Bounds on the spin states of a ligand-bridged chain of ions of spin 1/2, 1 and 1/2, with a hole

The cluster has six orbitals and seven electrons, with model parameters in eV:
- ions A and C: orbital d₁ at ε = −2; U = 6
- ligands L and M: orbital p at ε = −4; U = 4
- ion B: orbitals d₁ and d₂ at ε = −6; U = 6, J = 1
Each atom has Σ εᵢnᵢ + U Σ nᵢ↑nᵢ↓, plus Kanamori's (U − 5J/2)nᵢnⱼ − 2J Sᵢ·Sⱼ + J(c†ᵢ↑c†ᵢ↓cⱼ↓cⱼ↑ + h.c.) for each pair of its orbitals. The hopping −t Σσ (c†ᵢσ cⱼσ + h.c.) has t = 0.6 for A(d₁)–L(p), B(d₁)–L(p), B(d₁)–M(p) and C(d₁)–M(p).

E(S) is this finite model's lowest energy with total spin S, measured from −21 eV, the rounded minimum without hopping. Which spin is lowest, and how much of the Hilbert space does a proof need?

Bounds are rounded outwards (lower ones down, upper ones up, after a tiny safety margin that can shift even round values). Differences and percentages come from the printed numbers.

Write n(s) for an atom with n electrons and spin s. The atomic multiplets used below are
- A and C: 0(0) at 0; 1(1/2) at −2; 2(0) at 2
- L and M: 0(0) at 0; 1(1/2) at −4; 2(0) at −4
- B: 1(1/2) at −6; 2(1) at −9; 2(0) at −7; 3(1/2) at −5

Sort the states of spin S into classes by the multiplet on each atom, merging classes that differ by a symmetry of the bond pattern. If a state's parts have lengths xₖ, then ⟨H⟩ ≥ Σ fₖxₖ² − 2Σ τₖₗxₖxₗ, where fₖ is class k's atomic energy and τₖₗ, for l < k, is the norm of the hopping between two classes. So this comparison matrix's lowest eigenvalue bounds E(S) from below. H also conserves the parity of the electron count in each of {A(d₁), L(p), B(d₁), M(p), C(d₁)} and B(d₂), so each parity sector can have its own matrix, and E(S) is at least the least of their bounds. Numerically a lowest state lies in (even, odd) for S = 1/2, 3/2 and 5/2. There the matrix has 33 classes for S = 1/2, 21 classes for S = 3/2 and three classes for S = 5/2, of which the table lists the main ones.

class | A L B M C | f | τ to earlier rows, S = 1/2 | τ to earlier rows, S = 3/2 | τ to earlier rows, S = 5/2 | x² at the bound, S = 3/2 | true weight
1 | 1(1/2) 2(0) 2(1) 1(1/2) 1(1/2) | 0 | – | – | – | 0.776 | 0.807
2 | 1(1/2) 2(0) 2(0) 1(1/2) 1(1/2) | 2 | – | – | no such state | 0.012 | 0.008
3 | 1(1/2) 2(0) 2(1) 2(0) 0(0) | 2 | 0.849 to 1 | 0.849 to 1 | no such state | 0.075 | 0.066
4 | 1(1/2) 2(0) 1(1/2) 2(0) 1(1/2) | 3 | 1.04 to 1, 0.600 to 2 | 1.04 to 1, 0.600 to 2 | no such state | 0.066 | 0.061
5 | 1(1/2) 1(1/2) 3(1/2) 1(1/2) 1(1/2) | 4 | 0.849 to 1, 0.735 to 2 | 0.849 to 1, 0.735 to 2 | 0.849 to 1 | 0.032 | 0.023
6 | 1(1/2) 2(0) 2(0) 2(0) 0(0) | 4 | 0.849 to 2 | no such state | no such state | – | –
7 | 2(0) 1(1/2) 2(1) 1(1/2) 1(1/2) | 4 | 0.600 to 1 | 0.600 to 1 | 0.600 to 1 | 0.017 | 0.016
8 | 1(1/2) 1(1/2) 3(1/2) 2(0) 0(0) | 6 | 0.600 to 3, 1.20 to 5, 0.600 to 6 | 0.600 to 3, 0.849 to 5 | no such state | 0.002 | 0.002
9 | 1(1/2) 2(0) 3(1/2) 1(1/2) 0(0) | 6 | 0.600 to 3, 0.600 to 6 | 0.600 to 3 | no such state | 0.001 | 0.0009
10 | 2(0) 1(1/2) 2(1) 2(0) 0(0) | 6 | 0.600 to 3, 0.849 to 7 | 0.600 to 3, 0.849 to 7 | no such state | 0.002 | 0.001
11 | 2(0) 1(1/2) 1(1/2) 2(0) 1(1/2) | 7 | 0.849 to 4, 0.735 to 7 | 0.849 to 4, 0.735 to 7 | no such state | 0.002 | 0.002
12 | 1(1/2) 2(0) 3(1/2) 0(0) 1(1/2) | 8 | 0.735 to 1, 0.424 to 2, 0.600 to 9 | 0.735 to 1, 0.424 to 2, 0.600 to 9 | no such state | 0.006 | 0.006
13 | 2(0) 0(0) 2(1) 2(0) 1(1/2) | 8 | 0.849 to 1, 0.600 to 11 | 0.849 to 1, 0.600 to 11 | no such state | 0.008 | 0.006
14 | 2(0) 0(0) 3(1/2) 1(1/2) 1(1/2) | 12 | 1.20 to 5, 0.735 to 7, 0.600 to 13 | 0.849 to 5, 0.735 to 7, 0.600 to 13 | no such state | 0.0006 | 0.0002
the rest | … | … | … | … | … | 0.0007 | 0.0005

With their entries unrounded, the whole matrices' lowest eigenvalues are at least −0.99742, −0.97900 and −0.25389. Next, keep all states below a cut in f. Alone they give an upper bound. Keeping their coupling to the rest, whose own block is replaced by floors from its comparison matrix, gives a lower bound. For S = 3/2 the cuts keep 6, 12, 30, 64 and 84 of 84 states. The last row is a verified diagonalization, and the others took 0.6 s in all.

method | E(1/2) | E(3/2) | E(5/2)
classes by charge alone | ≥ −1.13305 | ≥ −1.10229 | ≥ −0.25389
classes by multiplet | ≥ −1.02862 | ≥ −1.00488 | ≥ −0.25389
classes by multiplet and parity | ≥ −0.99742 | ≥ −0.97900 | ≥ −0.25389
cut at 1 eV | [−0.998, 0.001] | [−0.979, 0.001] | [−0.254, 0.001]
cut at 3 eV | [−0.998, −0.311] | [−0.979, −0.311] | [−0.254, 0.001]
cut at 6 eV | [−0.858, −0.644] | [−0.830, −0.652] | [−0.25389, −0.25388]
cut at 10 eV | [−0.79867, −0.78411] | [−0.79606, −0.78985] | [−0.25389, −0.25388]
cut at 16 eV | [−0.79555, −0.79545] | [−0.79606, −0.79605] | [−0.25389, −0.25388]
all states | [−0.795541, −0.795540] | [−0.796060, −0.796059] | [−0.253886, −0.253885]

For S = 3/2 the multiplet bound in the sector shown misses the last row's upper end by 0.182941 eV, or 23% of |E(3/2)|, which measures the gain from hopping. Making the true state's couplings between classes all negative changes nothing, so the slack comes from its parts not attaining the norms and floors. The ground state is a quartet, and the doublet is 0.518 to 0.520 meV higher. Given its upper bound, the rows down to the cut at 16 eV already exclude the other spins shown. Comparing the bounds by multiplet and parity with each other would wrongly favour S = 1/2.

With every hopping scaled, the bound by multiplet and parity and a numerical eigenvector give these brackets.

factor | E(1/2) | E(3/2) | E(5/2) | width/|E(3/2)|
0.25 | [−0.071, −0.055] | [−0.071, −0.056] | [−0.01681, −0.01680] | 27%
0.5 | [−0.275, −0.215] | [−0.274, −0.217] | [−0.06640, −0.06639] | 26%
1.5 | [−2.017, −1.623] | [−1.942, −1.604] | [−0.53575, −0.53574] | 21%
2 | [−3.231, −2.620] | [−3.053, −2.553] | [−0.88445, −0.88444] | 20%